Bounds on H₆⁴⁺ (triangle with its midpoints, R = 1.25 bohr) carried over from other molecules

Two electrons move in the continuum around fixed nuclei: H(1), H(2) and H(3) form an equilateral triangle of side 2R, and H(4), H(5) and H(6) are the midpoints of the sides opposite them, in that order, where R = 1.25. In atomic units Ĥ = h₁ + h₂ + 1/r₁₂, with h = −∇²/2 − 1/r_H(1) − 1/r_H(2) − 1/r_H(3) − 1/r_H(4) − 1/r_H(5) − 1/r_H(6). Energies omit the nuclear repulsion, 9·1/1.25 + 3·1/2.165 + 3·1/2.5 ≈ 9.786. The point group is D3h, with H(1) at (1.44, 0, 0) and H(4) at (−0.72, 0, 0) and the others placed by symmetry. How well do certified results for other charges and sizes bound the energy E of its lowest singlet and triplet, with no new integral?

Bounds are rounded outwards (lower ones down, upper ones up), with L/κ and its weighted sum rounded down and the cost of missing charge up. Percentages come from the printed numbers.

Let another molecule have the certified lower bound L, and fit on some of these centres when enlarged κ times. Scaling gives κT − ΣZ/r + 1/r₁₂ ≥ L/κ with its charges Z, where T is the kinetic energy. Averaging over equivalent placings shares those charges out. From a library of solved molecules of comparable charge and size, a linear program picks some, with weights w that use no more repulsion than Ĥ has (Σw ≤ 1), and leave a share t = 1 − Σwκ ≥ 0 of T. If charges totalling z are missing once w is rounded down, they and tT are bounded like a hydrogenic atom, which costs z²/t for singlets and 5z²/(8t) for triplets. Then E is at least Σ wL/κ less that cost. Each row names a molecule, its charges and the centres that it is put on, and κ is the first two centres' distance here over that in the molecule (rounded up if irrational). The linear program is run with molecules of up to two, five and then six centres, and a run is left out if it closes under a tenth of the remaining gap to the direct upper bound below.

singlets of diatomics | L | κ | Z at H(1) | Z at H(4) | L/κ | w
Li₂⁴⁺ (3, 3) on H(1), H(4) | −11.539 | 2.165064/2 ≈ 1.08254 | 1 | 1 | −10.660 | 0.771
Li₂⁴⁺ (3, 3) on H(1), H(4) | −10.670 | 2.165064/3 ≈ 0.72169 | 1 | 1 | −14.785 | 0.228
weighted sum |  | 0.99918366 | 0.999 | 0.999 | −11.5899 | 0.999

With z = 3·0.001 + 3·0.001 and t = 0.00081634, E ≥ −11.5899 − 0.0441 = −11.6340.

singlets of up to five centres | L | κ | Z at H(1) | Z at H(4) | L/κ | w
He₄⁶⁺ (2, 2, 2, 2) on H(1), H(5), H(4), H(2) | −12.237 | 1.25/1.25 = 1 | 4/3 | 4/3 | −12.237 | 0.23
H₅³⁺ (1, 1, 1, 1, 1) on H(4), H(2), H(6), H(5), H(3) | −6.547 | 1.25/1.25 = 1 | 2/3 | 1 | −6.547 | 0.555
H₅³⁺ (1, 1, 1, 1, 1) on H(4), H(2), H(6), H(5), H(3) | −4.669 | 1.25/2 = 0.625 | 2/3 | 1 | −7.471 | 0.136
Li₃⁷⁺ (3, 3, 3) on H(1), H(2), H(3) | −17.318 | 2.5/1.5 = 5/3 | 3 | 0 | −10.391 | 0.076
weighted sum |  | 299/300 | 1493/1500 | 2993/3000 | −8.2539 | 0.997

With z = 3·7/1500 + 3·7/3000 and t = 1/300, E ≥ −8.2539 − 0.1323 = −8.3862. From above, the library's best singlet trial function for this shape, that of HeH₅⁵⁺ (2, 1, 1, 1, 1, 1) on H(1), H(2), H(3), H(4), H(5), H(6), with κ = 0.625, has T ≤ 2.400, 1/r₁₂ ≤ 0.574 and Σ1/r ≥ 2.463 at H(1), 0.672 at H(2)/H(3), 0.965 at H(4) and 1.356 at H(5)/H(6), so E ≤ 2.400/0.625² + (0.574 − 2.463 − 2·0.672 − 0.965 − 2·1.356)/0.625 ≤ −4.912.

triplets of diatomics | L | κ | Z at H(1) | Z at H(4) | L/κ | w
Li₂⁴⁺ (3, 3) on H(1), H(4) | −11.508 | 2.165064/2 ≈ 1.08254 | 1 | 1 | −10.631 | 0.504
Li₂⁴⁺ (3, 3) on H(1), H(2) | −10.670 | 2.5/3 = 5/6 | 2 | 0 | −12.804 | 0.061
BeLi⁵⁺ (4, 3) on H(4), H(1) | −15.518 | 2.165064/2 ≈ 1.08254 | 1 | 4/3 | −14.335 | 0.371
weighted sum |  | 1197667/1200000 | 0.997 | 749/750 | −11.4574 | 0.936

With z = 3·0.003 + 3·1/750 and t = 2333/1200000, E ≥ −11.4574 − 0.0544 = −11.5118.

triplets of up to five centres | L | κ | Z at H(1) | Z at H(4) | L/κ | w
H₅³⁺ (1, 1, 1, 1, 1) on H(4), H(2), H(6), H(5), H(3) | −5.831 | 1.25/1.25 = 1 | 2/3 | 1 | −5.831 | 0.246
H₅³⁺ (1, 1, 1, 1, 1) on H(4), H(2), H(6), H(5), H(3) | −4.358 | 1.25/2 = 0.625 | 2/3 | 1 | −6.973 | 0.468
He₄⁶⁺ (2, 2, 2, 2) on H(1), H(5), H(4), H(6) | −16.627 | 1.25/0.8 = 1.5625 | 2/3 | 2 | −10.642 | 0.142
Li₃⁷⁺ (3, 3, 3) on H(1), H(2), H(3) | −16.639 | 2.5/1.5 = 5/3 | 3 | 0 | −9.984 | 0.142
weighted sum |  | 23929/24000 | 299/300 | 0.998 | −7.6267 | 0.998

With z = 3·1/300 + 3·0.002 and t = 71/24000, E ≥ −7.6267 − 0.0541 = −7.6808. From above, the library's best triplet trial function for this shape, that of HeH₅⁵⁺ (2, 1, 1, 1, 1, 1) on H(1), H(2), H(3), H(4), H(5), H(6), with κ = 0.625, has T ≤ 2.730, 1/r₁₂ ≤ 0.391 and Σ1/r ≥ 2.360 at H(1), 0.743 at H(2)/H(3), 1.191 at H(4) and 1.264 at H(5)/H(6), so E ≤ 2.730/0.625² + (0.391 − 2.360 − 2·0.743 − 1.191 − 2·1.264)/0.625 ≤ −4.489.

Solving this system directly shows the losses. In brackets is each bound's distance from the direct upper bound, relative to the ionization energy (the ion's ground energy, from a separate trial function, less this level's upper bound: −4.342 + 7.818 = 3.476 for ¹A₁′, −4.342 + 6.961 = 2.619 for ³E′):

spin | direct enclosure | direct, without electron repulsion | carried lower bounds | carried upper bound
singlet | [−7.8187287, −7.8187090] | −8.686 (25%) | −11.6340 (110%), −8.3862 (16%) | −4.912 (84%)
triplet | [−6.961711, −6.961505] | −7.538 (22%) | −11.5118 (174%), −7.6808 (27%) | −4.489 (94%)